Anticommuting sets for an Ising model with Dzyaloshinskii–Moriya terms on an infinite two-leg ladder

Each site has a spin ½ with Pauli matrices X, Y, Z, and a string is a product of these. H is the sum of h over all shifts of the site numbers by multiples of 2. Enclose the ground-state energy per cell, e₀, for
  (a) h = −4Z₁Z₂ − 3Z₁Z₃ − 3Z₂Z₄ + X₁Z₂ − Z₁X₂ + 2X₁Z₃ − 2Z₁X₃ + 2X₂Z₄ − 2Z₂X₄
  (b) h = −3Z₁Z₂ − Z₁Z₃ − Z₂Z₄ + X₁Z₂ − Z₁X₂ + X₁Z₃ − Z₁X₃ + X₂Z₄ − Z₂X₄
  (c) h = 2Z₁Z₂ + 2Z₁Z₃ + 2Z₂Z₄ + X₁Z₂ − Z₁X₂ + X₁Z₃ − Z₁X₃ + X₂Z₄ − Z₂X₄

Bounds are rounded outwards (lower ones down, upper ones up). Percentages come from the rounded numbers as printed.

(a) Giving each term its own lowest eigenvalue, e₀ ≥ −20. After averaging the state over shifts, a string and its shifts have the same mean. These terms anticommute:
  Z₁Z₂ with X₁Z₂, Z₁X₂, X₁Z₃, X₂Z₄
  Z₁Z₃ with X₁Z₂, X₁Z₃, Z₁X₃, X₃Z₄, X₃Z₅
  Z₂Z₄ with Z₁X₂, X₂Z₄, Z₂X₄, Z₃X₄, X₄Z₆
  X₁Z₂ with Z₁X₃, X₂Z₄
  Z₁X₂ with X₁Z₃, Z₂X₄
  X₁Z₃ with X₃Z₄, X₃Z₅
  Z₁X₃ with Z₃Z₄, Z₃Z₅, Z₃X₄, Z₃X₅
  X₂Z₄ with Z₃X₄, X₄Z₆
  Z₂X₄ with Z₃Z₄, Z₄Z₆, X₃Z₄, Z₄X₆
A sum Σ aP of mutually anticommuting strings squares to Σ a², so it is at least −√(Σ a²). Splitting the terms into such groups,
  −Z₁X₂ − 4Z₁Z₂ + 2X₁Z₃ ≥ −√(1 + 16 + 4) = −√21
  X₁Z₂ − 2Z₁X₃ − 3Z₁Z₃ ≥ −√(1 + 4 + 9) = −√14
  2X₂Z₄ − 3Z₂Z₄ ≥ −√(4 + 9) = −√13
  −2Z₂X₄ ≥ −2
and e₀ ≥ −2 − √13 − √14 − √21 ≥ −13.9298.

Putting a = ⟨P⟩ gives Σ⟨P⟩² ≤ 1 on any such set. These inequalities can be added with weights, even where the sets overlap. The weighted sets
  2 × {Z₁Z₂, Z₁X₂, X₁Z₃}
  2 × {Z₁Z₂, X₁Z₂, X₂Z₄}
  1 × {Z₁Z₃, X₁Z₃, X₃Z₅}
  2 × {Z₁X₃, Z₃Z₅, Z₃X₅}
  1 × {Z₂Z₄, X₂Z₄, X₄Z₆}
  2 × {Z₂X₄, Z₄Z₆, Z₄X₆}
add up to 4⟨Z₁Z₂⟩² + 3⟨Z₁Z₃⟩² + 3⟨Z₂Z₄⟩² + 2⟨X₁Z₂⟩² + 2⟨Z₁X₂⟩² + 4⟨X₁Z₃⟩² + 4⟨Z₁X₃⟩² + 4⟨X₂Z₄⟩² + 4⟨Z₂X₄⟩² ≤ 10. By Cauchy–Schwarz, with each squared coupling divided by its coefficient in that sum,
  ⟨h⟩² ≤ 10·(16/4 + 9/3 + 9/3 + 1/2 + 1/2 + 4/4 + 4/4 + 4/4 + 4/4) = 150,
so e₀ ≥ −5√6 ≥ −12.2475.

For an upper bound, take the uniform mixture with Z₁Z₂ = Z₁Z₃ = 1, repeated every two sites. Only products of the fixed strings have nonzero means, so ⟨Z₂Z₄⟩ = 1, ⟨X₁Z₂⟩ = ⟨Z₁X₂⟩ = ⟨X₁Z₃⟩ = ⟨Z₁X₃⟩ = ⟨X₂Z₄⟩ = ⟨Z₂X₄⟩ = 0. This gives ⟨h⟩ = −4 − 3 − 3 = −10.

Hence −12.2475 ≤ e₀ ≤ −10, a gap of 22% of the trial energy's depth below the spectrum's mean (at 0). A ring of 12 sites gives −10.100 (uncertified).

(b) Term by term, e₀ ≥ −11. Grouping the terms,
  −Z₁X₂ − 3Z₁Z₂ + X₁Z₃ ≥ −√(1 + 9 + 1) = −√11
  X₁Z₂ − Z₁X₃ − Z₁Z₃ ≥ −√(1 + 1 + 1) = −√3
  X₂Z₄ − Z₂Z₄ ≥ −√(1 + 1) = −√2
  −Z₂X₄ ≥ −1
and e₀ ≥ −1 − √2 − √3 − √11 ≥ −7.4629.

The weighted sets
  8 × {Z₁Z₂, Z₁X₂, X₁Z₃}
  2 × {Z₁Z₃, X₁Z₂, Z₁X₃}
  6 × {Z₁Z₂, X₁Z₂, X₂Z₄}
  3 × {Z₁X₃, Z₃Z₅, Z₃X₅}
  1 × {Z₂Z₄, X₂Z₄, X₄Z₆}
  4 × {Z₂X₄, Z₄Z₆, Z₄X₆}
add up to 14⟨Z₁Z₂⟩² + 5⟨Z₁Z₃⟩² + 5⟨Z₂Z₄⟩² + 8⟨X₁Z₂⟩² + 8⟨Z₁X₂⟩² + 8⟨X₁Z₃⟩² + 8⟨Z₁X₃⟩² + 8⟨X₂Z₄⟩² + 8⟨Z₂X₄⟩² ≤ 24. By Cauchy–Schwarz,
  ⟨h⟩² ≤ 24·(9/14 + 1/5 + 1/5 + 1/8 + 1/8 + 1/8 + 1/8 + 1/8 + 1/8) = 1506/35,
so e₀ ≥ −6.5597.

For an upper bound, take the state (unnormalized, with Z = 1 on ↑), repeated every two sites:
  |↑↓⟩ − |↓↑⟩ + 7|↓↓⟩ on sites 1 and 2, with ⟨X₁⟩ = ⟨Z₁X₂⟩ = 14/51, ⟨Z₁⟩ = ⟨Z₂⟩ = −49/51, ⟨X₂⟩ = ⟨X₁Z₂⟩ = −14/51, ⟨Z₁Z₂⟩ = 47/51
A term's mean is the product of its parts' means in the blocks. This gives ⟨h⟩ = −3·(47/51) − (−49/51)·(−49/51) − (−49/51)·(−49/51) − 14/51 − 14/51 + (14/51)·(−49/51) − (−49/51)·(14/51) + (−14/51)·(−49/51) − (−49/51)·(−14/51) ≤ −5.1599.

Hence −6.5597 ≤ e₀ ≤ −5.1599, a gap of 27% of the trial energy's depth below the spectrum's mean (at 0). A ring of 12 sites gives −5.213.

(c) Term by term, e₀ ≥ −12. Grouping the terms,
  −Z₁X₂ + 2Z₁Z₂ + X₁Z₃ ≥ −√(1 + 4 + 1) = −√6
  X₁Z₂ − Z₁X₃ + 2Z₁Z₃ ≥ −√(1 + 1 + 4) = −√6
  X₂Z₄ + 2Z₂Z₄ ≥ −√(1 + 4) = −√5
  −Z₂X₄ ≥ −1
and e₀ ≥ −1 − √5 − 2√6 ≥ −8.1351.

The weighted sets
  2 × {Z₁Z₂, Z₁X₂, X₁Z₃}
  2 × {Z₁Z₃, X₁Z₂, Z₁X₃}
  1 × {Z₂Z₄, X₂Z₄, X₄Z₆}
  1 × {Z₂X₄, Z₄Z₆, Z₄X₆}
add up to 2⟨Z₁Z₂⟩² + 2⟨Z₁Z₃⟩² + 2⟨Z₂Z₄⟩² + 2⟨X₁Z₂⟩² + 2⟨Z₁X₂⟩² + 2⟨X₁Z₃⟩² + 2⟨Z₁X₃⟩² + 2⟨X₂Z₄⟩² + 2⟨Z₂X₄⟩² ≤ 6. By Cauchy–Schwarz,
  ⟨h⟩² ≤ 6·(4/2 + 4/2 + 4/2 + 1/2 + 1/2 + 1/2 + 1/2 + 1/2 + 1/2) = 54,
so e₀ ≥ −3√6 ≥ −7.3485.

For an upper bound, start from the uniform mixture with Z₁Z₂ = Z₁Z₃ = −1, repeated every two sites. With c = cos θ and s = sin θ, U = exp(iθG/2) has U†PU = cP + i·sPG if P anticommutes with G. Apply U, with all its repeats, for
  G = Y₁, c₁ = 40/41, s₁ = −9/41
Only products of the fixed strings have nonzero means in the starting state, so ⟨Z₁Z₂⟩ = −c₁ = −40/41, ⟨Z₁Z₃⟩ = −c₁² = −1600/1681, ⟨Z₂Z₄⟩ = −1, ⟨X₁Z₂⟩ = s₁ = −9/41, ⟨Z₁X₂⟩ = ⟨X₂Z₄⟩ = ⟨Z₂X₄⟩ = 0, ⟨X₁Z₃⟩ = ⟨Z₁X₃⟩ = c₁s₁ = −360/1681. This gives ⟨h⟩ = 2·(−40/41) + 2·(−1600/1681) + 2·(−1) − 9/41 − 360/1681 + 360/1681 ≤ −6.0743.

Hence −7.3485 ≤ e₀ ≤ −6.0743, a gap of 21% of the trial energy's depth below the spectrum's mean (at 0). A ring of 12 sites gives −6.168.